Weighted clusters for the spin-1/2 Heisenberg model on a planar tiling (3³; 3⁶; 3¹²), J = (1, 1, 1, 1)

Spins 1/2 sit on an infinite planar tiling with the polygons (3³; 3⁶; 3¹²) around its vertices. Its 2D cell has nine sites (A, B1 to B6, C1, C2), and B5(−1,1) is B5 shifted by (−1,1) cells. Each cell's 27 bonds form four symmetry classes:
class 1, J₁ = 1: B1–B3, B1–B4, B2–B5, B2–B6, B3–B4, B5–B6 (making triangles)
class 2, J₂ = 1: B1–B2, B3–B5(−1,1), B4–B6(0,1) (making dimers)
class 3, J₃ = 1: B1–C2, B2–C1, B3–C2, B4–C2, B5–C1, B6–C1 (making three-arm stars)
class 4, J₄ = 1: A–B1, A–B1(−1,0), A–B2, A–B2(−1,0), A–B3, A–B3(0,−1), A–B4(−1,0), A–B4(0,−1), A–B5(−1,0), A–B5(−1,1), A–B6, A–B6(−1,1) (making a connected net)
H = Σ J Sᵢ·Sⱼ counts each bond once, with ħ = 1. Bound the ground-state energy per site, e.

Bounds are rounded outwards (lower ones down, upper ones up). Gaps and percentages come from the printed numbers.

Let c₁, c₂, c₃, c₄ be the means of ⟨S·S⟩ over each class. Then e = (2/3)c₁ + (1/3)c₂ + (2/3)c₃ + (4/3)c₄. Adding angular momenta shows c₂ + 2c₄ ≥ −3/4 on a triangle (A, B1, B2), c₁ + 2c₃ ≥ −3/4 on a triangle (B1, B4, C2) and c₁ + 2c₄ ≥ −3/4 on a triangle (A, B1, B3). Multiplying by 1/3, 1/3 and 1/3 and summing gives e ≥ −0.7500.

Any state bounds e from above. These repeat a unit along the given cell vectors, perhaps with commuting or disjoint gates on top, so that interval arithmetic can evaluate them on the infinite lattice.
optimized unit | repeated by | e ≤
nine unentangled spins | (1,0) (0,1) | −0.3166
nine spins with 27 commuting gates exp(−iθSᶻSᶻ), one a bond, in local axes | (1,0) (0,1) | −0.4483
one 16-site and one 2-site cluster | (1,0) (1,−2) | −0.4528
one 16-site and one 11-site cluster joined by five 4-site gates | (1,1) (1,−2) | −0.4702

For Anderson's cluster bound, spread one cell's total couplings, 6 for c₁, 3 for c₂, 6 for c₃ and 12 for c₄, over the matching terms in a cluster, to make an operator W. Averaged over its symmetry copies, ⟨W⟩ = 9e in the ground state, so e ≥ λ/9 for its lowest eigenvalue λ. The weights can be tuned, and other terms added with weights that cancel over equivalent places, since neither changes that average. These are six of 48 clusters tried with tuned weights, each the best trade-off of bound and simplicity in its size range, except V, picked as a weaker contrast:
I, B1 with its six neighbours: B1, C2, B2, B3, B4, A, A(1,0)
II, a class-4 bond with seven of its 14 neighbours: A, B1, B3, C2, B4, B2, A(1,0), B5(−1,1), B6
III, a class-4 bond with nine of its 14 neighbours: A, B1, B3, C2, B4, B2, A(1,0), B5(−1,1), B6, B6(−1,1), B4(0,−1)
IV, a triangle with ten of its 14 neighbours: A, B1, B3, C2, B4, B2, B5(−1,1), A(1,0), A(0,1), B6, B6(−1,1), B4(−1,0), B4(0,−1)
V, C1 with its three neighbours and nine further sites: C1, B2, B5, B6, A, A(1,0), A(1,−1), B1, B4(0,−1), B3(1,−1), C2, C2(0,−1), C2(1,−1)
VI, a class-2 bond with its eight neighbours and six further sites: B1, B2, A, A(1,0), C1, C2, B3, B4, B5, B6, A(0,1), A(1,−1), B4(0,−1), B6(0,1), B3(1,−1), B5(−1,1)

The table has certified lower bounds on e, with the number of free weights in brackets. The gap is from a row's best bound to the best trial state's energy, relative to that energy's magnitude, 0.4702.
cluster | sites | bonds by class | equal weights | tuned weights | added pair terms | added four-site terms | gap | seconds
I | 7 | 3+1+3+6 | −0.7131 | −0.6427 (4) | none free | −0.6302 (10) | 34% | 0.1
II | 9 | 4+2+3+8 | −0.6940 | −0.6163 (13) | −0.6052 (21) | −0.5911 (149) | 26% | 3
III | 11 | 5+3+3+10 | −0.7317 | −0.5907 (17) | −0.5848 (34) | not run | 24% | 1
IV | 13 | 5+4+3+14 | −0.7275 | −0.5746 (10) | −0.5695 (21) | not run | 21% | 2
V | 13 | 3+3+6+12 | −0.6946 | −0.5975 (2) | −0.5872 (4) | −0.5822 (14) | 24% | 2
VI | 16 | 6+5+6+20 | −0.6244 | −0.5646 (7) | −0.5638 (15) | not run | 20% | 19
On VI, tuned weights close 39% of the gap from −0.6244 and added pair terms 0.52%.

Number the sites of VI from 1 to 16. Each row's terms share its weight evenly.
for | terms | equal weight | mean in a ground state of that W | tuned weight
c₁ | 1–7, 1–8, 2–9, 2–10 | 4 | 0.005 | 4.21
c₁ | 7–8, 9–10 | 2 | −0.653 | 1.79
c₂ | 1–2 | 0.6 | −0.020 | 1.14
c₂ | 7–16, 8–14, 9–15, 10–13 | 2.4 | −0.122 | 1.86
c₃ | 1–6, 2–5 | 2 | −0.668 | 2.17
c₃ | 5–9, 5–10, 6–7, 6–8 | 4 | −0.018 | 3.83
c₄ | 1–3, 1–4, 2–3, 2–4 | 2.4 | −0.178 | 4.23
c₄ | 3–7, 3–10, 4–8, 4–9 | 2.4 | −0.070 | 3.8
c₄ | 3–13, 3–16, 4–14, 4–15 | 2.4 | −0.361 | 2.11
c₄ | 7–11, 8–11, 9–12, 10–12 | 2.4 | −0.037 | 1.46
c₄ | 11–14, 11–16, 12–13, 12–15 | 2.4 | −0.445 | 0.4
Equal weights let c₄ be −0.445 on 11–14 but −0.037 on the equivalent 7–11. Tuning gives these two terms the weights 0.10 and 0.37, and both means become −0.208 in a mixture of the tuned W's lowest states. For total Sᶻ = 0, 1, 2, 3, 4, W's lowest levels are −5.0808, −5.0808, −4.9834, −4.7298, −3.9844, and no other sector goes below the least of them. With these rounded weights, interval Cholesky factorization proves W ≥ −5.0809, so e ≥ −0.5646.

That optimum still tells apart operators that the lattice makes equivalent. Added terms equalize the set below, the best of up to four tried, using two of the eight further free weights.
added terms | mean beforehand | weight
S·S on 1–9, 1–10, 2–7, 2–8 | 0.089 | −0.215
S·S on 1–14, 1–16, 2–13, 2–15 | 0.110 | 0.336
S·S on 7–14, 8–16, 9–13, 10–15 | 0.074 | −0.121
The eleven earlier weights are now 4.21, 1.79, 1.063, 1.937, 2.135, 3.865, 4.232, 3.916, 2.276, 1.28, 0.296. With this rounding, W ≥ −5.0764, so e ≥ −0.5641, a gain of 0.0005. The table's −0.5638 comes from a separate certificate, with all 15 free weights tuned to seven decimals.

The best lower bound is the table's entry for VI with added pair terms, whose certificate isn't printed. So −0.5638 ≤ e ≤ −0.4702, which is 0.1536 to 0.2472 below the unentangled state's −0.3166.
uncertified mean | optimum of cluster VI | best trial state | difference × coefficient in e
c₁ | −0.0864 | −0.0745 | 0.0079
c₂ | −0.1477 | −0.1960 | −0.0161
c₃ | −0.2682 | −0.2652 | 0.0020
c₄ | −0.2086 | −0.1338 | 0.0997
The last column adds up to 0.0935, which differs from cluster VI's gap of 0.0936 owing to rounding.

Retuning cluster IV, without added terms, at other values of J₄ gives these bounds, beside its uncertified means:
J₄ | e ≥ | c₁ | c₂ | c₃ | c₄
0.25 | −0.4274 | −0.15 | −0.47 | −0.24 | −0.04
0.5 | −0.4583 | −0.16 | −0.29 | −0.24 | −0.15
0.75 | −0.5133 | −0.14 | −0.23 | −0.25 | −0.18
1.25 | −0.6402 | −0.11 | −0.14 | −0.27 | −0.20
1.5 | −0.7110 | −0.09 | −0.08 | −0.28 | −0.22
2 | −0.8658 | −0.01 | 0.02 | −0.32 | −0.25
Used as a trial state at another J₄, the original ground state has energy e + ((4/3)c₄)(J₄ − 1), which can't be below that row's bound. Since e ≤ −0.4702, J₄ = 2 gives c₄ ≥ (−0.8658 + 0.4702)/(4/3) ≥ −0.297 and J₄ = 0.25 gives c₄ ≤ (−0.4274 + 0.4702)/(−1) ≤ −0.042.